Bounds without integrals for a Morse-like well

(a) A particle on the line has H = −d²/dx² + V with V = e^(−4x) + (1/4)e^(−2x) − 4e^(−x) (ħ²/2m = 1). E₀ is its lowest energy. Enclose E₀ between the extremes of local energies.
(b) As in (a), with V = e^(−4x) + e^(−2x) − 4e^(−x).
(c) As in (a), with V = e^(−4x) + 2e^(−2x) − 4e^(−x).

Bounds are rounded outwards (lower ones down, upper ones up). Gaps and percentages come from the rounded numbers as printed.

(a) Put y = e^(−x) > 0, so that y′ = −y and V = y⁴ + y²/4 − 4y.

The positive function φ = exp(−∫W dx) has the local energy U = Hφ/φ = V + W′ − W². Barta's inequality gives E₀ ≥ inf U. If φ has finite energy, its energy is an average of U, so E₀ ≤ sup U too.

With W = by + a, U = y⁴ + (1/4 − b²)y² − (2ab + b + 4)y − a², and inf U is largest near a = 1.16 and b = −1.73. For W = 9/8 − 7y/4,
  W′ = 7y/4 and W² = 49y²/16 − 63y/16 + 81/64
  U = y⁴ − 45y²/16 + 27y/16 − 81/64
  U + 7/5 = y⁴ − 45y²/16 + 27y/16 + 43/320 = y(y − 1)²(y + 2) + (3/16)(y − 5/6)² + 1/240 ≥ 0
so E₀ ≥ −7/5 = −1.4.

With W = ky² + by + a, U = (1 − k²)y⁴ − 2bky³ + (−2ak − b² − 2k + 1/4)y² − (2ab + b + 4)y − a², and inf U is largest near a = 0.951, b = −1.13 and k = −0.702. For W = −18y²/25 − 111y/100 + 47/50,
  W′ = 36y²/25 + 111y/100 and W² = 324y⁴/625 + 999y³/625 − 243y²/2000 − 5217y/2500 + 2209/2500
  U = 301y⁴/625 − 999y³/625 + 3623y²/2000 − 502y/625 − 2209/2500
  U + 503/500 = (301/625)(y² − 999y/602 + 1/2)² + (1/500)(y − 1)² + 199y²/120400 ≥ 0
so E₀ ≥ −503/500 = −1.006.

The same form can make sup U small instead. For W = −y² − 9y/10 + 9/10,
  W′ = 2y² + 9y/10 and W² = y⁴ + 9y³/5 − 99y²/100 − 81y/50 + 81/100
  U = −9y³/5 + 81y²/25 − 37y/25 − 81/100
  −4/5 − U = 9y³/5 − 81y²/25 + 37y/25 + 1/100 = (9/5)y(y − 9/10)² + 11y/500 + 1/100 ≥ 0
so E₀ ≤ −4/5 = −0.8. Here W runs from −∞ to 9/10, so φ decays at both ends.

So −1.006 ≤ E₀ ≤ −0.800, a gap of 21% of the binding energy. Numerically (uncertified) E₀ ≈ −0.9858. On the same scale the lower bounds −1.400 and −1.006 miss it by 42% and 2.0%, and the upper by 19%.

(b) Put y = e^(−x) > 0, so that y′ = −y and V = y⁴ + y² − 4y.

With W = by + a, U = y⁴ + (1 − b²)y² − (2ab + b + 4)y − a², and inf U is largest near a = 0.969 and b = −1.76. For W = 15/16 − 7y/4,
  W′ = 7y/4 and W² = 49y²/16 − 105y/32 + 225/256
  U = y⁴ − 33y²/16 + 33y/32 − 225/256
  U + 1 = y⁴ − 33y²/16 + 33y/32 + 31/256 = y(y − 7/8)²(y + 7/4) + (15/64)(y − 79/120)² + 1199/61440 ≥ 0
so E₀ ≥ −1.

With W = ky² + by + a, U = (1 − k²)y⁴ − 2bky³ + (−2ak − b² − 2k + 1)y² − (2ab + b + 4)y − a², and inf U is largest near a = 0.812, b = −1.32 and k = −0.630. For W = −3y²/5 − 27y/20 + 33/40,
  W′ = 6y²/5 + 27y/20 and W² = 9y⁴/25 + 81y³/50 + 333y²/400 − 891y/400 + 1089/1600
  U = 16y⁴/25 − 81y³/50 + 547y²/400 − 169y/400 − 1089/1600
  U + 29/40 = (16/25)(y² − 81y/64 + 1/4)² + (7/400)(y − 1/2)² + 31y²/6400 ≥ 0
so E₀ ≥ −29/40 = −0.725.

The same form can make sup U small instead. For W = −y² − 5y/4 + 3/4,
  W′ = 2y² + 5y/4 and W² = y⁴ + 5y³/2 + y²/16 − 15y/8 + 9/16
  U = −5y³/2 + 47y²/16 − 7y/8 − 9/16
  −9/16 − U = 5y³/2 − 47y²/16 + 7y/8 = (5/2)y(y − 47/80)² + 31y/2560 ≥ 0
so E₀ ≤ −9/16 < −0.562. Here W runs from −∞ to 3/4, so φ decays at both ends.

So −0.725 ≤ E₀ ≤ −0.562, a gap of 23% of the binding energy. Numerically (uncertified) E₀ ≈ −0.7042. On the same scale the lower bounds −1.000 and −0.725 miss it by 42% and 3.0%, and the upper by 20%.

(c) Put y = e^(−x) > 0, so that y′ = −y and V = y⁴ + 2y² − 4y.

With W = by + a, U = y⁴ + (2 − b²)y² − (2ab + b + 4)y − a², and inf U is largest near a = 0.758 and b = −1.84. For W = 3/4 − 7y/4,
  W′ = 7y/4 and W² = 49y²/16 − 21y/8 + 9/16
  U = y⁴ − 17y²/16 + 3y/8 − 9/16
  U + 3/5 = y⁴ − 17y²/16 + 3y/8 + 3/80 = (y − 5/8)²(y² + 5y/4 + 12/125) + 107y²/8000 + 43y/6400 ≥ 0
so E₀ ≥ −3/5 = −0.6.

With W = ky² + by + a, U = (1 − k²)y⁴ − 2bky³ + (−2ak − b² − 2k + 2)y² − (2ab + b + 4)y − a², and inf U is largest near a = 0.659, b = −1.58 and k = −0.528. For W = −y²/2 − 8y/5 + 2/3,
  W′ = y² + 8y/5 and W² = y⁴/4 + 8y³/5 + 142y²/75 − 32y/15 + 4/9
  U = 3y⁴/4 − 8y³/5 + 83y²/75 − 4y/15 − 4/9
  U + 7/15 = 3y⁴/4 − 8y³/5 + 83y²/75 − 4y/15 + 1/45 = (3/4)(y² − 16y/15 + 1/6)² + y²/300 + 1/720 ≥ 0
so E₀ ≥ −7/15 > −0.467.

The same form can make sup U small instead. For W = −y² − 7y/5 + 3/5,
  W′ = 2y² + 7y/5 and W² = y⁴ + 14y³/5 + 19y²/25 − 42y/25 + 9/25
  U = −14y³/5 + 81y²/25 − 23y/25 − 9/25
  −1/3 − U = 14y³/5 − 81y²/25 + 23y/25 + 2/75 = (y − 3/5)²(14y/5 + 2/27) + 31y²/675 + y/1125 ≥ 0
so E₀ ≤ −1/3 < −0.333. Here W runs from −∞ to 3/5, so φ decays at both ends.

So −0.467 ≤ E₀ ≤ −0.333, a gap of 30% of the binding energy. Numerically (uncertified) E₀ ≈ −0.4518. On the same scale the lower bounds −0.600 and −0.467 miss it by 33% and 3.4%, and the upper by 26%.